Anisotropic two-mode Rabi model: lowest level of a sector

A doublet (σz = ±1, σ₊ = σ₋† = |↑⟩⟨↓|) couples to untruncated oscillators a and b. In units of a's quantum,
H = a†a + 2b†b + 0.1σz + 0.4(abσ₊ + a†b†σ₋) + 0.25(a†b†σ₊ + abσ₋).
Enclose the lowest energy E among the states that H connects to |0,0,↓⟩ (no quanta in a, none in b).

Bounds are rounded outwards (lower ones down, upper ones up). Gaps, misses and percentage errors come from the printed numbers.

abσ₊ annihilates |0,0,↓⟩, and a†b†σ₊ and a†b†σ₋ alternately generate |0,0,↓⟩, |1,1,↑⟩, |2,2,↓⟩, |3,3,↑⟩, |4,4,↓⟩, …. In this chain d(n) = ⟨n|H|n⟩ and β(n) = ⟨n−1|H|n⟩², counting sites from 0.
|2j,2j,↓⟩: d(2j) = 2j + 2(2j) − 0.1 = 6j − 0.1, β(2j) = 0.16(2j)².
|2j+1,2j+1,↑⟩: d(2j+1) = (2j+1) + 2(2j+1) + 0.1 = 6j + 3.1, β(2j+1) = 0.0625(2j+1)².
Thus d = −0.1, 3.1, 5.9, 9.1, 11.9, 15.1, 17.9, 21.1, … and β = 0, 0.0625, 0.64, 0.5625, 2.56, 1.5625, 5.76, 3.0625, ….

For any weight q > 0, a link can lower the energy by at most qψ(n)² + (β/q)ψ(n−1)², by a completed square. So H ≥ diag R, with R(n) = d(n) − q(n) − β(n+1)/q(n+1) and q(0) = 0. The weights q(2j) = 2.5(2j) and q(2j+1) = 2.5(2j+1) give
R(2j) = 6j − 0.1 − 2.5(2j) − 0.025(2j+1) = 0.95j − 0.125,
R(2j+1) = 6j + 3.1 − 2.5(2j+1) − 0.064(2j+2) = 0.872j + 0.472.
So R = −0.125, 0.472, 0.825, 1.344, 1.775, … and E ≥ R(0) = −0.125.

Now keep sites 0 to 3 exact. Beyond site 3, R(n) ≥ R(4) = 1.775 ≥ x = −0.1202, so there the pivots of H − x, eliminated inwards by p(n) = d(n) − x − β(n+1)/p(n+1), are at least q(n). From q(4) = 10, rounding down:
p(3): 9.2202 − 2.56/10 → 8.9642
p(2): 6.0202 − 0.5625/8.9642 → 5.9574
p(1): 3.2202 − 0.64/5.9574 → 3.1127
p(0): 0.0202 − 0.0625/3.1127 → 0.0001
All are positive, so E ≥ −0.1202. The state ψ = (100, −8, 1) has Σψ² = 10065 and Σdψ² = −1000 + 198.4 + 5.9 = −795.7, and the links subtract 2(800√0.0625 + 8√0.64) ≥ 412.8, so ⟨H⟩ ≤ (−795.7 − 412.8)/10065 ≤ −0.12.

The coupling lowers the level by S = d(0) − E ≈ 0.0201. Each row is a separate certificate, whose pivots keep more digits than the worked ones.
last site kept | lower (pivots) | upper (chain cut there) | gap/S | time
1 | −0.12022 | −0.11941 | 0.040 | 4 ms
2 | −0.1200808 | −0.1200721 | 4.3e-4 | 3 ms
3 | −0.12007937 | −0.12007916 | 1.0e-5 | 3 ms
4 | −0.1200793294 | −0.1200793275 | 9.5e-8 | 4 ms

The bound −0.125 misses by 24% of S, of which 80% is ⟨R⟩ − R(0) and 20% the dropped squares. Uncertified, ⟨a†a⟩ ≈ 0.00664, ⟨b†b⟩ ≈ 0.00664 and ⟨σz⟩ ≈ −0.987.

Second-order perturbation theory about site 0 gives −0.1 − 0.0625/3.2 ≈ −0.119531, which is too high by 2.7% of S. Fourth order adds (0.0625/3.2²)(0.0625/3.2 − 0.64/6) ≈ −0.000532, and the sum, −0.120063, is too high by 0.081% of S. Without the odd links (rotating-wave approximation) the lowest level is the unpaired |0,0,↓⟩, at −0.1, which is too high by 100% of S.

With the couplings scaled by λ, new round weights, and the miss and S taken from each row's upper bound:
λ | bound from the least R | E | its miss/S
0.25 | −0.10313 | [−0.10123, −0.10122] | 157%
0.5 | −0.10625 | [−0.10492, −0.10491] | 27%
1.5 | −0.15625 | [−0.14684, −0.14683] | 20%
2 | −0.2000 | [−0.1878, −0.1877] | 14%
3 | −0.475 | [−0.335, −0.334] | 60%